LiH³⁺ at a bond length of 1, lowest π state: a lower bound from the local energy of a combination of Slater functions

An electron moves around these fixed nuclei, with positions (x, y, z) in bohr:
  1: charge 3 at (0, 0, −0.04)
  2: charge 1 at (0, 0, 0.96)
E is the lowest level that is odd in x. In atomic units, without the constant repulsion between the nuclei, H = −∇²/2 + V, where V is the sum over the nuclei of −(charge)/(distance from the nucleus). The lowest such state is χ = x times a positive function, as it has no nodes beyond those that its symmetry forces. Since ∇²χ = 0, ∇²(χf) = χΔf, where Δf = ∇²f + 2∇χ·∇f/χ.
A variational calculation with many Gaussians gives E ≈ −1.7864 (computed). The task is to prove a lower bound without a basis set.

Terms that are alike share a coefficient, and are written as sums:
  Σ is over all the nuclei
  Σ_A is over nucleus 1
  Σ_B is over nucleus 2
  Σ_K is over the pair (1, 2), 1.0 apart
Inside a sum, a is the electron's distance from the first nucleus and b from the second. So |∇a| = 1 and Δa = 4/a, and c = ∇a·∇b is the cosine of the angle between the directions to the two nuclei. Also r² = x² + y² + z².

For a positive function P, which may have cusps but no kink across a surface, the local energy of φ = χP is
  W = Hφ/φ = V − ΔP/(2P).
For any state ψ of this symmetry, integration by parts gives ⟨ψ|H − W|ψ⟩ = ∫|∇ψ − ψ∇φ/φ|²/2 ≥ 0, so E ≥ inf W (Barta's inequality). If P is a linear combination of fixed functions, W ≥ a given bound is one linear constraint on the coefficients for each point, so the best bound comes from linear programs, and needs no integrals. Only a few constraints are active. Adding a multiple of f to P changes W at the rate ((V − W)f − Δf/2)/P. The sum of these rates, weighted by the active constraints' Lagrange multipliers, is the rate at which the best bound starts to change, so it gives the coefficient's sign. The exception is an f that outgrows P far away, as a negative coefficient would then make P negative. Limits are for ε → 0⁺. Where W diverges, the constraint is that its leading coefficient is not negative, and the rates are those of that coefficient. The rates use the printed coefficients. Multipliers and optimized values are only computed. The multipliers add up to 1, apart from those where W diverges, and negligible ones are left out. “Proved” means that P > 0 and W ≥ the bound were verified for all configurations by interval arithmetic on boxes, with 1/r as a coordinate far away, and with each pole bounded through its coefficient. Proved bounds are rounded down, and the gaps and their percentages come from the bounds and E as printed.

Far away, W tends to −k²/2 if P falls off as exp(−kr), so the bound can only approach E if k ≤ √(−2E) ≈ 1.89. Start with equal orbitals on all the nuclei, P = Σ(exp(−1.7a)). At a nucleus, W has a pole with coefficient 3.4/P minus the charge. For one nucleus of each kind:
  nucleus 1: P ≈ 1.183, coefficient −0.126
  nucleus 2: P ≈ 1.183, coefficient 1.874
A negative pole leaves W unbounded below, so this gives no bound.

Each new term comes from a scan of simple ones, with exponents and constants sized from the variational calculation. Every candidate in turn is added, with all the coefficients roughly optimized, and is set aside if that fails or makes them very large. One of the rest is picked by how close its bound comes to the computed E, with a penalty for a long formula. The other candidates shown are sampled afterwards, favouring those that gain, but leaving out any that beat it or nearly tie. Pairs of the candidates shown are tried too, though some may be skipped. A pair is kept only if it looks clearly better than those tried that include the term picked and have no tiny coefficient. The search also tries dropping a term that it added earlier. These tries are reported only when they are adopted.

Round 1. About 55 candidates are tried for a term βf, including these:
  f = Σ_K(exp(−1.7a)/(3 + b)), Δf = Σ_K((−6.8/(a(3 + b)) + 2.89/(3 + b) − 4/(b(3 + b)²) + 3.4c/(3 + b)² + 2/(3 + b)³) exp(−1.7a)).
  f = Σ_A(a exp(−3a)), Δf = Σ_A((4/a − 18 + 9a) exp(−3a)).
  f = Σ_A(a³ exp(−1.7a)), Δf = Σ_A((18a − 17a² + 2.89a³) exp(−1.7a)). It outgrows P far away, so β ≥ 0.
  f = Σ_K(a² exp(−1.7b)), Δf = Σ_K((10 − 6.8a²/b + 2.89a² − 6.8ac) exp(−1.7b)). It outgrows P far away, so β ≥ 0.
  f = Σ_B(exp(−1.7a)), Δf = Σ_B((2.89 − 6.8/a) exp(−1.7a)).
With all the coefficients optimized again:
  f | best β | bound
  Σ_K(exp(−1.7a)/(3 + b)) | 22 | −1.89
  Σ_A(a exp(−3a)) | −1.4 | −3.21
  Σ_A(a³ exp(−1.7a)) | no bound
  Σ_K(a² exp(−1.7b)) | no bound
  Σ_B(exp(−1.7a)) | −0.74 | −2.64
Keep Σ_K(exp(−1.7a)/(3 + b)), so that P = Σ(exp(−1.7a)) + β Σ_K(exp(−1.7a)/(3 + b)).
With β = 20, E ≥ −1.893 is proved, which leaves a gap of 0.11 to the computed E.
At the optimum, the active constraint is:
  (1) (1.1, 0, 0.5), 1.2 from nuclei 1 and 2: multiplier 1

Round 2. About 55 candidates are tried for a term γf, including these:
  f = Σ_K(exp(−1.7a − 0.85b)), Δf = Σ_K((−6.8/a − 3.4/b + 0.7225(5 + 4c)) exp(−1.7a − 0.85b)).
  f = Σ_K(ab exp(−1.5a − 1.5b)), Δf = Σ_K((4a/b + 4b/a − 9a − 9b + 2c + 4.5ab − 3ac − 3bc + 4.5abc) exp(−1.5a − 1.5b)).
  f = Σ_K(exp(−0.85a − 0.85b)), Δf = Σ_K((−3.4/a − 3.4/b + 1.445(1 + c)) exp(−0.85a − 0.85b)).
  f = Σ_A(exp(−1.7a)), Δf = Σ_A((2.89 − 6.8/a) exp(−1.7a)).
With all the coefficients optimized again:
  f | rate at (1) | best γ | bound
  Σ_K(exp(−1.7a − 0.85b)) | 0.0026 | no gain (meaning under about 1% of what is left to gain)
  Σ_K(ab exp(−1.5a − 1.5b)) | 0.035 | 2.2 | −1.847
  Σ_K(exp(−0.85a − 0.85b)) | 0.033 | 42 | −1.834
  Σ_A(exp(−1.7a)) | −0.0096 | −0.89 | −1.886
Keep Σ_K(exp(−0.85a − 0.85b)), so that P = Σ(exp(−1.7a)) + β Σ_K(exp(−1.7a)/(3 + b)) + γ Σ_K(exp(−0.85a − 0.85b)).
With γ = 40 and β = 450, E ≥ −1.834 is proved, which leaves a gap of 0.048.
At the optimum, the active constraint is:
  (1) (1.3, 0, 0), 1.3 from nucleus 1: multiplier 1

Round 3. About 55 candidates are tried for a term δf, including these:
  f = Σ_K((a + b) exp(−0.85a − 0.85b)), Δf = Σ_K((4/a − 3.4(a + b)/a + 4/b − 3.4(a + b)/b − 3.4(1 + c) + 1.445(1 + c)(a + b)) exp(−0.85a − 0.85b)). It outgrows P far away, so δ ≥ 0.
  f = Σ_A(a² exp(−3a)), Δf = Σ_A((10 − 24a + 9a²) exp(−3a)).
  f = Σ_K(exp(−0.34a − 1.36b)), Δf = Σ_K((−1.36/a − 5.44/b + 0.1156(17 + 8c)) exp(−0.34a − 1.36b)).
  f = Σ_K(ab exp(−1.5a − 1.5b)).
With all the coefficients optimized again:
  f | rate at (1) | best δ | bound
  Σ_K((a + b) exp(−0.85a − 0.85b)) | 0.0011 | 1.1 | −1.832
  Σ_A(a² exp(−3a)) | 0.0016 | 3.5 | −1.824
  Σ_K(exp(−0.34a − 1.36b)) | −0.0012 | −1.9 | −1.828
  Σ_K(ab exp(−1.5a − 1.5b)) | 0.00083 | 4.5 | −1.812
Keep Σ_K(ab exp(−1.5a − 1.5b)), so that P = Σ(exp(−1.7a)) + β Σ_K(exp(−1.7a)/(3 + b)) + γ Σ_K(exp(−0.85a − 0.85b)) + δ Σ_K(ab exp(−1.5a − 1.5b)).
With δ = 4, γ = 2 and β = 40, E ≥ −1.813 is proved, which leaves a gap of 0.027.
At the optimum, the active constraints are:
  (1) (1.8, 0, −0.4), 1.8 from nucleus 1: multiplier 0.91
  (2) (0.8, 0, −0.1), 0.80 from nucleus 1: multiplier 0.09

Round 4. So far k = 1.7. Try other values in P = Σ(exp(−ka)) + β Σ_K(exp(−ka)/(3 + b)) + γ Σ_K(exp(−0.5ka − 0.5kb)) + δ Σ_K(ab exp(−1.5a − 1.5b)), optimizing the coefficients for each:
  k = 1.3: set aside (meaning that the optimization failed, or made a coefficient far larger)
  k = 1.5: −1.9514
  k = 1.6: −1.8553
  k = 1.7: −1.8120
  k = 1.8: set aside
So k stays at 1.7.

Round 5. About 55 candidates are tried for a term ηf, including these:
  f = Σ_K(exp(−1.36a − 0.34b)), Δf = Σ_K((−5.44/a − 1.36/b + 0.1156(17 + 8c)) exp(−1.36a − 0.34b)).
  f = Σ_K(exp(−0.34a − 1.36b)).
  f = Σ_B(a² exp(−6a)), Δf = Σ_B((10 − 48a + 36a²) exp(−6a)).
  f = Σ_B(a² exp(−3a)), Δf = Σ_B((10 − 24a + 9a²) exp(−3a)).
With all the coefficients optimized again:
  f | rates at (1), (2) | weighted sum | best η | bound
  Σ_K(exp(−1.36a − 0.34b)) | 0.0091, −0.0045 | 0.0079 | 1.0 | −1.8066
  Σ_K(exp(−0.34a − 1.36b)) | −0.0044, −0.042 | −0.0078 | −0.77 | −1.8065
  Σ_B(a² exp(−6a)) | −0.00012, −0.0010 | −0.00020 | −2.7 | −1.8115
  Σ_B(a² exp(−3a)) | −0.0050, −0.010 | −0.0055 | −2.1 | −1.8046
Keep Σ_B(a² exp(−3a)), so that P = Σ(exp(−1.7a)) + β Σ_K(exp(−1.7a)/(3 + b)) + γ Σ_K(exp(−0.85a − 0.85b)) + δ Σ_K(ab exp(−1.5a − 1.5b)) + η Σ_B(a² exp(−3a)).
With η = −2, δ = 4.8, γ = 2.6 and β = 42, E ≥ −1.8047 is proved, which leaves a gap of 0.018.
At the optimum, the active constraints are:
  (1) (1, 0, 0.2), 1.0 from nucleus 1: multiplier 0.997
  (2) (0, 0, 2.4), 1.4 from nucleus 2: multiplier 0.003
  (3) (ε, 0, 0.96), on nucleus 2: the coefficient of 1/ε in W, multiplier 0.073

Round 6. About 50 candidates are tried for a term ζf, including these:
  f = Σ_A(a² exp(−3a)).
  f = Σ_B(a² exp(−6a)).
  f = Σ_A(a exp(−1.7a)), Δf = Σ_A((4/a − 10.2 + 2.89a) exp(−1.7a)). It outgrows P far away, so ζ ≥ 0.
  f = Σ_K(exp(−0.34a − 1.36b)).
With all the coefficients optimized again:
  f | best ζ | bound
  Σ_A(a² exp(−3a)) | 0.33 | −1.8022
  Σ_B(a² exp(−6a)) | −5.2 | −1.7982
  Σ_A(a exp(−1.7a)) | no gain
  Σ_K(exp(−0.34a − 1.36b)) | 0.52 | −1.8043
Keep Σ_B(a² exp(−6a)), so that P = Σ(exp(−1.7a)) + β Σ_K(exp(−1.7a)/(3 + b)) + γ Σ_K(exp(−0.85a − 0.85b)) + δ Σ_K(ab exp(−1.5a − 1.5b)) + η Σ_B(a² exp(−3a)) + ζ Σ_B(a² exp(−6a)).
With ζ = −5, η = −2.2, δ = 4.75, γ = 2.2 and β = 37.2, E ≥ −1.7986 is proved, which leaves a gap of 0.012.

In all, P = Σ(exp(−1.7a)) + 37.2 Σ_K(exp(−1.7a)/(3 + b)) + 2.2 Σ_K(exp(−0.85a − 0.85b)) + 4.75 Σ_K(ab exp(−1.5a − 1.5b)) − 2.2 Σ_B(a² exp(−3a)) − 5 Σ_B(a² exp(−6a))
gives E ≥ −1.7986. The gap is 0.68% of the binding energy, −E.